A one-dimensional cluster A₃BC with contact forces

The real line holds three bosons A of mass 9, one particle B of mass 4 and a fixed centre C. H = Σpᵢ²/2mᵢ + Σgᵢⱼδ(xᵢ − xⱼ) over ten pairs (ħ = 1), where g(AA) = −2, g(AB) = −3, g(AC) = −1 and g(BC) = −2. Is A₃BC stable, and where is the bottom E of its spectrum?

Decimal bounds, including those on the margin of stability, are rounded outwards (lower ones down, upper ones up). Percentages come from the printed bounds.

A pair of reduced mass μ has the cusp exp(−κ|x|), with κ = −μg: κ(AA) = 2 × 9/2 = 9, κ(AB) = 3 × 36/13 = 108/13, κ(AC) = 1 × 9 = 9 and κ(BC) = 2 × 4 = 8. So A₂ is bound at −½ × 9 × 2 = −9, AB is bound at −½ × 108/13 × 3 = −162/13, AC is bound at −½ × 9 × 1 = −9/2 and BC is bound at −½ × 8 × 2 = −8.

Share each particle's kinetic energy equally among its attractive pairs (four for A, four for B), which then have reduced masses μ(AA) = 18, μ(AB) = 144/13, μ(AC) = 36 and μ(BC) = 16. That gives E ≥ −Σμg²/2 = −4466/13 ≥ −343.5385.

Barta: E is at least the least Hψ/ψ of any positive ψ. The product ψ of the ten cusps cancels every δ, and decays in each gap at the rate a = Σκ of the pairs spanning it. With vᵢ = −∂ᵢ ln ψ/mᵢ, the ten orderings up to reflection have
ordering | a | v | Hψ/ψ = −Σ½mv² | probability
AAABC | 459/13, 684/13, 675/13, 35 | −51/13, −25/13, 1/13, 55/13, 0 | −41143/338 | 0.0973
AAACB | 459/13, 684/13, 675/13, 428/13 | −51/13, −25/13, 1/13, 0, 107/13 | −74839/338 | 0.1034
AABAC | 459/13, 684/13, 680/13, 35 | −51/13, −25/13, 1/13, 25/13, 0 | −34663/338 | 0.0965
AABCA | 459/13, 684/13, 680/13, 459/13 | −51/13, −25/13, 1/13, 0, 51/13 | −52447/338 | 0.0957
AACAB | 459/13, 684/13, 671/13, 428/13 | −51/13, −25/13, 0, 27/13, 107/13 | −81391/338 | 0.1040
AACBA | 459/13, 684/13, 671/13, 459/13 | −51/13, −25/13, 0, 53/13, 51/13 | −63679/338 | 0.0970
ABAAC | 459/13, 671/13, 680/13, 35 | −51/13, −53/13, −1/13, 25/13, 0 | −40279/338 | 0.0984
ABACA | 459/13, 671/13, 680/13, 459/13 | −51/13, −53/13, −1/13, 0, 51/13 | −58063/338 | 0.0976
ACAAB | 459/13, 680/13, 671/13, 428/13 | −51/13, 0, 1/13, 27/13, 107/13 | −75775/338 | 0.1046
BAAAC | 428/13, 671/13, 680/13, 35 | −107/13, −27/13, −1/13, 25/13, 0 | −57991/338 | 0.1055
The least value, in AACAB, proves E ≥ −81391/338 ≥ −240.8018. The probabilities go as 1/Πa, and averaging with their unrounded values gives E ≤ −172.8450.

The v need not be a gradient. Squaring ∂ᵢ + mᵢvᵢ proves E ≥ −max Σ½mv² whenever the separation speeds of two neighbours, before and after their exchange, add up to at least −2g: 4 for AA, 6 for AB, 2 for AC and 4 for BC. The centre C keeps v = 0. The optimum rounds to this, with v reversed and negated in mirror images.
ordering | v | Σ½mv²
AAABC | −5.19, −3.19, −1.19, 2.27, 0 | 183.68315
AAACB | −4.26, −2.26, −0.26, 0, 6.27 | 183.5784
AABAC | −5.25, −3.25, −1.14, 1.4, 0 | 182.9817
AABCA | −4.68, −2.68, −0.58, 0, 3.4 | 183.5744
AACAB | −3.66, −1.66, 0, 1.74, 6.97 | 183.4664
AACBA | −3.83, −1.83, 0, 3.42, 4.19 | 183.47535
ABAAC | −5.38, −4.68, −0.79, 1.21, 0 | 183.4515
ABACA | −4.8, −4.07, −0.17, 0, 3.21 | 183.3083
ACAAB | −3.06, 0, 0.34, 2.34, 7.61 | 183.1208
BAAAC | −8.24, −2.94, −0.94, 1.06, 0 | 183.7238
In AACAB, for instance, AA has 2 × 2 = 4, AC has 1.66 + 0.34 = 2 with ACAAB, CA has 1.74 + 0.26 = 2 with AAACB and AB has 5.23 + 0.77 = 6 with AACBA. Hence E ≥ −183.7238.

For an upper bound, let the rate in a gap depend freely on the two groups that it separates: a = 36.5 for A–A₂BC, 29.5 for B–A₃C, 49.9 for C–A₃B, 56.6 for A₂–ABC, 52.3 for AB–A₂C, 59 for AC–A₂B and 60.7 for BC–A₃.
ordering | probability, rounded to sum to 1 | v | Σ½mv² | contacts Σga
AAABC | 0.0686 | −73/18, −67/30, −41/90, 2.7, 0 | 112.0 | −73 − 113.2 − 182.1 − 99.8 = −468.1
AAACB | 0.1161 | −73/18, −67/30, −41/90, 0, 7.375 | 206.2 | −73 − 113.2 − 60.7 − 59 = −305.9
AABAC | 0.0706 | −73/18, −67/30, −0.6, 91/90, 0 | 101.8 | −73 − 169.8 − 177 − 49.9 = −469.7
AABCA | 0.0965 | −73/18, −67/30, −0.6, 0, 73/18 | 171.2 | −73 − 169.8 − 118 − 36.5 = −397.3
AACAB | 0.1347 | −73/18, −67/30, 0, 38/15, 7.375 | 234.1 | −73 − 56.6 − 52.3 − 88.5 = −270.4
AACBA | 0.1089 | −73/18, −67/30, 0, 3.95, 73/18 | 201.7 | −73 − 56.6 − 104.6 − 109.5 = −343.7
ABAAC | 0.0764 | −73/18, −3.95, −67/90, 91/90, 0 | 112.3 | −109.5 − 156.9 − 118 − 49.9 = −434.3
ABACA | 0.1045 | −73/18, −3.95, −67/90, 0, 73/18 | 181.7 | −109.5 − 156.9 − 59 − 36.5 = −361.9
ACAAB | 0.1292 | −73/18, 0, 67/90, 38/15, 7.375 | 214.2 | −36.5 − 59 − 104.6 − 88.5 = −288.6
BAAAC | 0.0945 | −7.375, −38/15, −67/90, 91/90, 0 | 144.8 | −88.5 − 104.6 − 118 − 49.9 = −361
The unrounded entries give E ≤ −177.6377, and sums of 3, 8 and 24 such functions, with identical particles told apart and then symmetrized, give −178.7975, −179.6548 and −180.3952 (3.3 s).

Against E ≤ −180.3952, relative gaps are 90% for shared kinetic energy, 33% for Barta and 1.7% for the unrounded v, whose bound is −183.4276 (40 ms). Uncertified, the optimum's multipliers (and the trial state) give probability 0.176 (0.153) to AACAB, 0.154 (0.139) to ACAAB and 0.130 (0.121) to AACBA, the trial state's three likeliest orderings, while ⟨δ⟩ is 18.20 (18.28) for AA, 16.90 (16.44) for AB, 22.07 (22.05) for AC and 19.71 (18.68) for BC.

The same bound on the fragments gives thresholds of at least −108.8876 for C + A₃B, at least −90.8079 for A + A₂BC, at least −70.8003 for B + A₃C, at least −50.3214 for AC + A₂B, at least −44.3852 for A₂ + ABC, −44 for BC + A₃ and at least −37.4617 for AB + A₂C. So A₃BC is stable, by at least 71.5076, or about 40% of |E|.